Two-electron density-matrix bounds for the H₆²⁺ zigzag at 1 Å, (4e, 6o)

The 6 protons lie in order along a strip of equilateral triangles with the side 1 Å. H is the Coulomb Hamiltonian of 4 electrons in the 6 natural orbitals of a ¹Ag CASSCF/cc-pVDZ solution. This finite model is defined by its integrals in double precision, and its lower bounds say nothing about the continuum.

Orbitals (C2h labels; main atomic weights):
1 (ag): σ; H3/H4 1s 53%, H2/H5 1s 29%
2 (bu): σ; H1/H6 1s 45%, H2/H5 1s 38%
3 (ag): σ*; H1/H6 1s 76%, H3/H4 1s 14%, non-valence 10%
4 (bu): mixed; H2/H5 1s 48%, H3/H4 1s 36%
5 (ag): σ*; H2/H5 1s 63%, H3/H4 1s 30%
6 (bu): σ*; H3/H4 1s 41%, H1/H6 1s 38%, non-valence 14%

The determinant Φ with occupations |220000⟩ lies at −2.1330 hartree. E is H's lowest singlet eigenvalue, in millihartree (mEh) from there, and −E will be called the correlation energy. How closely does each positivity condition bound E, and what does it forbid?

Energy bounds are rounded outwards (lower ones down, upper ones up). The gaps and percentages that follow come from the printed numbers, and are rounded down where marked ≥.

⟨H⟩ is linear in the one- and two-electron density matrices (the moments), so its minimum under conditions that every state obeys is a lower bound, here certified in interval arithmetic. The minimizing moments are called the optimum. With annihilators a, occupations n = a†a and their total N, ⟨B†B⟩ ≥ 0 for any linear combination B of monomials aa (D), a†a† (Q) or a†a (G). For aaa (T1) or a†aa (T2), the three-electron terms cancel in ⟨B†B + BB†⟩ ≥ 0. The moments are spin-invariant, and obey the sum rules ⟨X(N − 4)⟩ = ⟨XS_z⟩ = 0 for X = 1 or a†a. So the 4 electrons form 3 singlet and 3 triplet pairs, and the 8 holes 10 and 18. The 201 distinct moments fill blocks of these sizes.
operators | Ag | Bu
D, Q, spin 0 | 12 | 9
D, Q, spin 1 | 6 | 9
G, spin 0 | 18 | 18
G, spin 1 | 18 | 18
T1, spin 1/2 | 35 | 35
T1, spin 3/2 | 10 | 10
T2, spin 1/2 | 108 | 108
T2, spin 3/2 | 45 | 45

H couples Φ by V = 128 mEh to a function with occupations |202000⟩ that lies Δ = 1034 above it, so those two alone reach about Δ/2 − √(V² + Δ²/4) = −16. Full CI (57 ¹Ag functions) gives a state Ψ with the leading weights |220000⟩ 0.954, |202000⟩ 0.014, |110110⟩ 0.010, |020200⟩ 0.0052, |200200⟩ 0.0046, |111001⟩ 0.0043 and occupations 1.967, 1.940, 0.036, 0.032, 0.018, 0.008. Ψ proves E ≤ −69.7719 and is numerically exact, so a lower bound's gap to that is its own slack. Among cheaper upper bounds, CISD (25 functions) gives −68.36 and CISDT (45 functions) gives −68.53.

In the ladder, Pauli caps each spin orbital at one electron. An eigenvalue is the least value of a condition's mean square over B with coefficients of norm 1, and the last column has those below −10⁻⁵ of the next two conditions, at each optimum.
conditions | E ≥ | gap | gap over −E | seconds | eigenvalues
D | −641 | 571.2281 | 819% | 0.03 | Q −0.99, G −2.0
D+Pauli | −641 | 571.2281 | 819% | 0.03 | Q −0.99, G −2.0
DQ | −137.8 | 68.0281 | 98% | 0.04 | G −0.15, T1 −0.068
DG | −74.67 | 4.8981 | 7.0% | 0.06 | Q −0.014, T1 −0.014
DQG | −73.63 | 3.8581 | 5.5% | 0.07 | T1 −0.0040, T2 −0.0058
DQG+T1 | −72.20 | 2.4281 | 3.5% | 0.1 | T2 −0.0024
DQG+T2 | −69.8133 | 0.0414 | 0.059% | 0.5 | –
DQG+T1+T2 | −69.8133 | 0.0414 | 0.059% | 0.5 | –

The D+Pauli optimum violates Q, for example on orbitals 1, 2 [σ]. Take B₁ = a†₂↑a†₂↓ and B₂ = a†₁↑a†₁↓.
rounded mean of | Ψ | D+Pauli
B₁†B₁ = (1−n₂↑)(1−n₂↓) = 1 − n₂↑ − n₂↓ + n₂↑n₂↓ | 0.022 | 0.500
B₂†B₂ = (1−n₁↑)(1−n₁↓) = 1 − n₁↑ − n₁↓ + n₁↑n₁↓ | 0.009 | 0.468
B₁†B₂ = a₂↓a₂↑a†₁↑a†₁↓ = a†₁↑a†₁↓a₂↓a₂↑ | 0.011 | −1.432
In the last column the cross term's size exceeds the Cauchy–Schwarz limit √(0.500×0.468) = 0.484. For B = B₁ + B₂, ⟨B†B⟩ = 0.500 + 0.468 − 2×1.432 = −1.896, against 0.053 in Ψ. In all, Q closes 88% of the D+Pauli gap. Imposing this 2×2 block alone gives E ≥ −428, or 42% of the gain from Q. All of Q on these 2 orbitals gives E ≥ −260.8, or 76% of that gain.

The DQ optimum violates G, for example on orbitals 1, 2 [σ], 4 [mixed] and 5 [σ*]. Take B₁ = a†₄↓a₁↓, B₂ = a†₁↑a₄↑ and B₃ = a†₂↑a₅↑.
rounded mean of | Ψ | DQ
B₁†B₁ = n₁↓(1−n₄↓) = n₁↓ − n₁↓n₄↓ | 0.977 | 0.958
B₂†B₂ = (1−n₁↑)n₄↑ = n₄↑ − n₁↑n₄↑ | 0.009 | 0.020
B₃†B₃ = (1−n₂↑)n₅↑ = n₅↑ − n₂↑n₅↑ | 0.006 | 0.019
B₁†B₂ = a†₁↓a₄↓a†₁↑a₄↑ = a†₁↑a†₁↓a₄↓a₄↑ | −0.072 | −0.163
B₁†B₃ = a†₁↓a₄↓a†₂↑a₅↑ = a†₁↓a†₂↑a₅↑a₄↓ | 0.055 | 0.144
B₂†B₃ = a†₄↑a₁↑a†₂↑a₅↑ = −a†₂↑a†₄↑a₅↑a₁↑ | −0.007 | 0.000
For B = B₁ + 3B₂ − 3B₃, the last column gives ⟨B†B⟩ = 0.958 + 9×0.020 + 9×0.019 − 6×0.163 − 6×0.144 − 18×0.000 = −0.533, against 0.476 in Ψ. In all, G closes 94% of the DQ gap. Imposing this 3×3 block alone gives E ≥ −126.9, or 17% of the gain from G. All of G on these 4 orbitals gives E ≥ −105.1, or 51% of that gain.

The DG optimum violates Q, for example on orbitals 1, 2 [σ], 3 [σ*] and 4 [mixed]. Take B₁ = a†₃↑a†₃↓, B₂ = a†₄↑a†₄↓, B₃ = a†₂↑a†₂↓ and B₄ = a†₁↑a†₁↓.
rounded mean of | Ψ | DG
B₁†B₁ = (1−n₃↑)(1−n₃↓) = 1 − n₃↑ − n₃↓ + n₃↑n₃↓ | 0.979 | 0.978
B₂†B₂ = (1−n₄↑)(1−n₄↓) = 1 − n₄↑ − n₄↓ + n₄↑n₄↓ | 0.978 | 0.976
B₃†B₃ = (1−n₂↑)(1−n₂↓) = 1 − n₂↑ − n₂↓ + n₂↑n₂↓ | 0.022 | 0.023
B₄†B₄ = (1−n₁↑)(1−n₁↓) = 1 − n₁↑ − n₁↓ + n₁↑n₁↓ | 0.009 | 0.009
B₁†B₂ = a₃↓a₃↑a†₄↑a†₄↓ = a†₄↑a†₄↓a₃↓a₃↑ | 0.011 | 0.011
B₁†B₃ = a₃↓a₃↑a†₂↑a†₂↓ = a†₂↑a†₂↓a₃↓a₃↑ | −0.115 | −0.123
B₁†B₄ = a₃↓a₃↑a†₁↑a†₁↓ = a†₁↑a†₁↓a₃↓a₃↑ | −0.035 | −0.040
B₂†B₃ = a₄↓a₄↑a†₂↑a†₂↓ = a†₂↑a†₂↓a₄↓a₄↑ | −0.067 | −0.063
B₂†B₄ = a₄↓a₄↑a†₁↑a†₁↓ = a†₁↑a†₁↓a₄↓a₄↑ | −0.072 | −0.082
B₃†B₄ = a₂↓a₂↑a†₁↑a†₁↓ = a†₁↑a†₁↓a₂↓a₂↑ | 0.011 | 0.001
For B = B₁ + B₂ + 5B₃ + 6B₄, the last column gives ⟨B†B⟩ = 0.978 + 0.976 + 25×0.023 + 36×0.009 + 2×0.011 − 10×0.123 − 12×0.040 − 10×0.063 − 12×0.082 + 60×0.001 = −0.389, against 0.409 in Ψ. In all, Q closes 21% of the DG gap. Imposing this 4×4 block alone gives E ≥ −74.59, or 7.7% of the gain from Q. All of Q on these 4 orbitals gives E ≥ −74.58, or 8.7% of that gain.

The DQG optimum violates T1, for example on orbitals 1, 2 [σ], 3 [σ*], 4 [mixed] and 5 [σ*]. Take B₁ = a₅↑a₄↓a₃↑, B₂ = a₅↓a₄↑a₃↑, B₃ = a₄↑a₁↓a₁↑ and B₄ = a₃↑a₂↓a₁↑, with {B₁†, B₃} = 0 (braces are anticommutators).
rounded mean of | Ψ | DQG
{B₁†, B₁} = n₃↑n₄↓n₅↑ + (1−n₃↑)(1−n₄↓)(1−n₅↑) = 1 − n₃↑ − n₄↓ − n₅↑ + n₃↑n₄↓ + n₃↑n₅↑ + n₄↓n₅↑ | 0.96282 | 0.96380
{B₂†, B₂} = n₃↑n₄↑n₅↓ + (1−n₃↑)(1−n₄↑)(1−n₅↓) | 0.96231 | 0.96312
{B₃†, B₃} = n₁↑n₁↓n₄↑ + (1−n₁↑)(1−n₁↓)(1−n₄↑) | 0.00778 | 0.00766
{B₄†, B₄} = n₁↑n₂↓n₃↑ + (1−n₁↑)(1−n₂↓)(1−n₃↑) | 0.00618 | 0.00594
{B₁†, B₂} = [n₃↑ + (1−n₃↑)]a†₄↓a†₅↑a₅↓a₄↑ = a†₄↓a†₅↑a₅↓a₄↑ | −0.00465 | −0.00446
{B₁†, B₄} = [n₃↑ + (1−n₃↑)]a†₄↓a†₅↑a₂↓a₁↑ = a†₄↓a†₅↑a₂↓a₁↑ | −0.04122 | −0.04252
{B₂†, B₃} = −[n₄↑ + (1−n₄↑)]a†₃↑a†₅↓a₁↓a₁↑ = −a†₃↑a†₅↓a₁↓a₁↑ | −0.00532 | −0.01482
{B₂†, B₄} = [n₃↑ + (1−n₃↑)]a†₄↑a†₅↓a₂↓a₁↑ = a†₄↑a†₅↓a₂↓a₁↑ | 0.05528 | 0.05668
{B₃†, B₄} = [n₁↑ + (1−n₁↑)]a†₁↓a†₄↑a₃↑a₂↓ = a†₁↓a†₄↑a₃↑a₂↓ | 0.00160 | 0.00167
For B = 2B₁ − 3B₂ − 14B₃ + 43B₄, the last column gives ⟨B†B + BB†⟩ = 4×0.96380 + 9×0.96312 + 196×0.00766 + 1849×0.00594 + 12×0.00446 − 172×0.04252 − 84×0.01482 − 258×0.05668 − 1204×0.00167 = −0.13122, against 1.79421 in Ψ. In all, T1 closes 37% of the DQG gap. Imposing this 4×4 block alone gains next to nothing. All of T1 on these 5 orbitals gives E ≥ −73.19, or 31% of the gain from T1.

The DQG optimum violates T2, for example on orbitals 3 [σ*], 4 [mixed] and 5 [σ*]. Take B₁ = a†₄↓a₅↑a₃↑, B₂ = a†₅↓a₄↑a₃↑ and B₃ = a†₅↓a₅↑a₄↑.
rounded mean of | Ψ | DQG
{B₁†, B₁} = n₃↑(1−n₄↓)n₅↑ + (1−n₃↑)n₄↓(1−n₅↑) = n₄↓ − n₃↑n₄↓ + n₃↑n₅↑ − n₄↓n₅↑ | 0.0103 | 0.0093
{B₂†, B₂} = n₃↑n₄↑(1−n₅↓) + (1−n₃↑)(1−n₄↑)n₅↓ | 0.0042 | 0.0054
{B₃†, B₃} = n₄↑n₅↑(1−n₅↓) + (1−n₄↑)(1−n₅↑)n₅↓ | 0.0006 | 0.0003
{B₁†, B₂} = −[n₃↑ + (1−n₃↑)]a†₅↑a†₅↓a₄↓a₄↑ = −a†₅↑a†₅↓a₄↓a₄↑ | −0.0058 | −0.0056
{B₁†, B₃} = −[n₅↑ + (1−n₅↑)]a†₃↑a†₅↓a₄↓a₄↑ = −a†₃↑a†₅↓a₄↓a₄↑ | 0.0007 | 0.0018
{B₂†, B₃} = −[n₄↑(1−n₅↓) − (1−n₄↑)n₅↓]a†₃↑a₅↑ = −(n₄↑ − n₅↓)a†₃↑a₅↑ | −0.0005 | 0.0006
For B = B₁ + B₂ − 2B₃, the last column gives ⟨B†B + BB†⟩ = 0.0093 + 0.0054 + 4×0.0003 − 2×0.0056 − 4×0.0018 − 4×0.0006 = −0.0049, against 0.0045 in Ψ. In all, T2 closes 99% of the DQG gap. Imposing this 3×3 block alone gives E ≥ −73.57, or 1.6% of the gain from T2. All of T2 on these 3 orbitals gives E ≥ −73.49, or 3.7% of that gain.

The DQG+T1 optimum violates T2, for example on orbitals 1, 2 [σ], 4 [mixed] and 5 [σ*]. Take B₁ = a†₂↓a₅↑a₁↑ and B₂ = a†₅↓a₅↑a₄↑.
rounded mean of | Ψ | DQG+T1
{B₁†, B₁} = n₁↑(1−n₂↓)n₅↑ + (1−n₁↑)n₂↓(1−n₅↑) = n₂↓ − n₁↑n₂↓ + n₁↑n₅↑ − n₂↓n₅↑ | 0.01059 | 0.00999
{B₂†, B₂} = n₄↑n₅↑(1−n₅↓) + (1−n₄↑)(1−n₅↑)n₅↓ | 0.00059 | 0.00003
{B₁†, B₂} = [n₅↑ + (1−n₅↑)]a†₁↑a†₅↓a₄↑a₂↓ = a†₁↑a†₅↓a₄↑a₂↓ | 0.00173 | 0.00184
In the last column the cross term's size exceeds the Cauchy–Schwarz limit √(0.00999×0.00003) = 0.00055. For B = B₁ − 4B₂, ⟨B†B + BB†⟩ = 0.00999 + 16×0.00003 − 8×0.00184 = −0.00425, against 0.00619 in Ψ. In all, T2 closes 98% of the DQG+T1 gap. Imposing this 2×2 block alone gains next to nothing. All of T2 on these 4 orbitals gives E ≥ −72.12, or 3.4% of the gain from T2.

The optima's moments, here and above, are uncertified. In this selection, n with no arrow counts both spins, and S is an orbital's spin.
rounded mean of | Ψ | DQG+T1+T2 | DQG+T1 | DQG | DQ
n₁ | 1.967 | 1.967 | 1.965 | 1.963 | 1.938
n₂ | 1.940 | 1.939 | 1.937 | 1.936 | 1.895
n₃ | 0.036 | 0.036 | 0.037 | 0.038 | 0.046
n₄ | 0.032 | 0.032 | 0.033 | 0.035 | 0.061
n₅ | 0.018 | 0.018 | 0.019 | 0.019 | 0.038
n₆ | 0.008 | 0.008 | 0.009 | 0.009 | 0.022
a†₃↑a†₃↓a₂↓a₂↑ | −0.115 | −0.115 | −0.118 | −0.120 | −0.158
a†₄↑a†₄↓a₁↓a₁↑ | −0.072 | −0.073 | −0.078 | −0.082 | −0.163
a†₄↑a†₄↓a₂↓a₂↑ | −0.067 | −0.067 | −0.056 | −0.058 | −0.033
S₁·S₂ | −0.010 | −0.010 | −0.008 | −0.006 | −0.004
S₄·S₅ | −0.007 | −0.007 | −0.006 | −0.007 | −0.006

So −69.8133 ≤ E ≤ −69.7719. CISD provably holds at least 68.36/73.63 ≥ 92.8% of the correlation energy by DQG, and 68.36/69.8133 ≥ 97.9% by DQG+T1+T2.